Delsarte–Yudin bounds for 120 particles on the sphere S⁴ with the Yukawa repulsion exp(−3r)/r

N = 120 classical particles lie on the unit sphere in ℝ⁵, and r is the chord between two. The energy E sums exp(−3r)/r over all 7140 pairs, and E₀ is its minimum.

Bounds are rounded outwards (lower ones down, upper ones up). Gaps come from the printed bounds, and shares of the gap are rounded so that they add up.

Write exp(−3r)/r as f(t), with t = x·y = 1 − r²/2. The zonal polynomials of S⁴ are P₁ = t, P₂ = (5t² − 1)/4, P₃ = (7t³ − 3t)/4, P₄ = (21t⁴ − 14t² + 1)/8, P₅ = (33t⁵ − 30t³ + 5t)/8, P₆ = (429t⁶ − 495t⁴ + 135t² − 5)/64, … By the addition theorem, each structure factor S_k = 1 + (1/60) Σ_pairs P_k(t) is a sum of squares. For h = Σ c_k P_k,
E = 7200 c₀ − 60 h(1) + Σ_pairs (f − h) + 60 Σ_(k≥1) c_k S_k,
so E₀ ≥ 7200 c₀ − 60 h(1) if h ≤ f and c₁, c₂, … ≥ 0.

Where should h touch f? The uniform moments are ⟨t^j⟩ = 0, 1/5, 0, 3/35, 0, 1/21, 0, 1/33, 0, … If S₁ to S_m vanished, a particle's 119 partners would have Σ t^j = 120⟨t^j⟩ − 1 = −1, 23, −1, 65/7, −1, 33/7, −1, 29/11, −1, … up to j = m. Rule m, the Gauss or Radau quadrature for these sums, puts w partners at each root t of a polynomial. As f's derivatives are nonnegative, its Hermite interpolant there is an h ≤ f. Each has c_k ≥ 0, and proves E₀ ≥ 60 Σ w f. The last column is the rule's own 1 + Σ w P_(m+1)(t), which no real configuration can make negative. All entries are calculated from the unrounded t and w.
m | polynomial | t (w) | f(t) | lower bound | S_(m+1)
1 | 119t + 1 | −0.008 (119) | 0.009940 | 70 | −29
2 | (t + 1)(59t − 11) | −1 (19.54), 0.186 (99.46) | 0.001239, 0.01707 | 103.3 | −31
3 | 57t² + 2t − 11 | −0.457 (58.26), 0.422 (60.74) | 0.003495, 0.03697 | 146.9 | −13
4 | (t + 1)(77t² − 18t − 11) | −1 (5.71), −0.279 (67.42), 0.513 (45.87) | 0.001239, 0.005158, 0.05236 | 165.3 | −13
5 | 70t³ + 7t² − 28t − 1 | −0.667 (26.19), −0.036 (61.83), 0.603 (30.98) | 0.002287, 0.009267, 0.07741 | 181.8 | −6.1
6 | (t + 1)(189t³ − 35t² − 63t + 5) | −1 (2.15), −0.533 (36.01), 0.077 (55.82), 0.641 (25.02) | 0.001239, 0.002987, 0.01251, 0.09283 | 187.84 | −5.4
7 | 147t⁴ + 42t³ − 84t² − 14t + 5 | −0.788 (11.69), −0.350 (40.32), 0.184 (46.37), 0.668 (20.63) | 0.001818, 0.004396, 0.01697, 0.1067 | 191.21 | −1.3
8 | (t + 1)(165t⁴ + 24t³ − 90t² − 8t + 5) | −1 (0.64), −0.726 (15.01), −0.300 (39.73), 0.207 (43.72), 0.673 (19.9) | 0.001239, 0.002044, 0.004920, 0.01816, 0.1092 | 191.62 | 2.6
At m = 9, 99t⁵ + 231t⁴ − 6t³ − 126t² − 13t + 7 has a root outside (−1, 1). Rule 8 has S₁₀ = 6.4, S₁₁ = −2.3, S₁₂ = −1.5, S₁₃ = 1.4, S₁₄ = 1.8.

For an explicit h of degree 5, round the nodes to −0.7, −0.7, 0, 0, 0.6, 0.6 (doubled where h is tangent). Calculated unrounded and shown to 5 decimals, f's divided differences are
order 0: 0.00215, 0.00215, 0.01016, 0.01016, 0.0764, 0.0764
order 1: 0.00412, 0.01145, 0.02663, 0.11041, 0.35178
order 2: 0.01046, 0.0217, 0.13962, 0.40228
order 3: 0.01605, 0.09071, 0.43777
order 4: 0.05743, 0.26697
order 5: 0.16118
h = 0.00215 + 0.00412(t + 0.7) + 0.01046(t + 0.7)² + 0.01605(t + 0.7)²t + 0.05743(t + 0.7)²t² + 0.16118(t + 0.7)²t²(t − 0.6)
= 0.01016 + 0.02663t + 0.01368t² + 0.04004t³ + 0.18638t⁴ + 0.16118t⁵
= 0.02887 + 0.08217 P₁ + 0.11035 P₂ + 0.10661 P₃ + 0.071 P₄ + 0.03907 P₅.
Here f − h = (t + 0.7)²t²(t − 0.6)² f⁽⁶⁾(ξ)/720 ≥ 0, h(1) = 0.4381 and E₀ ≥ 181.

Rule 8 violates S₁₁ ≥ 0. Linear programs go further, with h ≤ f proved in interval arithmetic.
degree | k > 8 held at S_k ≈ 0 | nearest shells t (w) with w ≥ 0.01, uncertified | lower bound | next S_k ≤ −0.002 (k ≤ 26) | seconds
11 | 11 | −0.28 (38.29), 0.212 (42.95), 0.673 (19.78) | 191.67 | S₁₂ = −3.2 | 0.05
12 | 11, 12 | −0.171 (26.61), 0.229 (39.59), 0.675 (19.46) | 191.78 | S₁₃ = −1.7 | 0.06
13 | 11, 12, 13 | −0.053 (21.14), 0.249 (34.93), 0.676 (19.21) | 191.85 | S₁₄ = −0.031 | 0.05
14 | 11, 12, 13, 14 | −0.051 (21.1), 0.249 (34.84), 0.676 (19.21) | 191.85 | S₁₇ = −0.42 | 0.06
26 | 11, 12, 13, 17, 21 | −0.039 (20.59), 0.251 (34.33), 0.677 (19.19) | 191.86 | – | 0.1

The best of 1000 numerical descents has, numerically, 25 kinds of site, with t from −0.918 to 0.737. Its verified energy gives 191.86 ≤ E₀ ≤ 192.92. Random positions average 277.55, so the correlation energy (the amount that the upper bound saves) is 84.63. Relative to the correlation energy, the gap is 145% at degree 1, 106% at 2, 54% at 3, 33% at 4, 13% at 5, 6.0% at 6, 2.0% at 7, 1.5% at 8, 1.5% at 11, 1.3% at 12, 1.3% at 13, 1.3% at 14 and 1.3% at 26.

Of the remaining gap of 1.06, Σ (f − h) supplies 49.6% (all shares are uncertified, and from unrounded values). Here the trial's pairs are assigned to the relaxed optimum's nearest shell in t:
r | partners, relaxed | partners, trial | share of gap
0.804 | 19.2 | 20.1 | 42.9%
1.224 | 34.3 | 33.45 | 6.1%
1.441 | 20.6 | 20.85 | 0.4%
1.651 | 28.4 | 22.7 | 0.1%
1.742 | 4.53 | 11.35 | under 0.1%
1.856 | 8.22 | 6.2 | under 0.1%
1.930 | 3.76 | 4.35 | 0.1%
The S_k supply 50.4%, with 11.1% from those that the next table leaves out. Forbidding P_k at degree 26 adds the last column to the relative gap. A 0 means zero within the solvers' tolerance.
k | c_k | relaxed S_k | trial S_k | share of gap | loss
1 | 0.0939 | 0 | 1.8×10⁻⁹ | under 0.1% | 198%
2 | 0.139 | 0 | 0.00015 | 0.1% | 128%
6 | 0.0529 | 0 | 0.017 | 5.2% | 11%
7 | 0.0231 | 0 | 0.059 | 7.7% | 3.6%
8 | 0.00561 | 0 | 0.68 | 21.9% | 0.021%
9 | 0 | 3.9 | 3.4 | 0% | 0
10 | 0 | 3.0 | 2.0 | 0% | 0
11 | 0.00190 | 0 | 0.41 | 4.4% | 0.14%

No slack term can exceed the gap, so a ground state has every r ≥ 0.26 (by interval bounds on the last f − h; the trial's least is 0.725) and S₁ ≤ 1.06/(60c₁) ≤ 0.19, or |Σx| ≤ 4.8.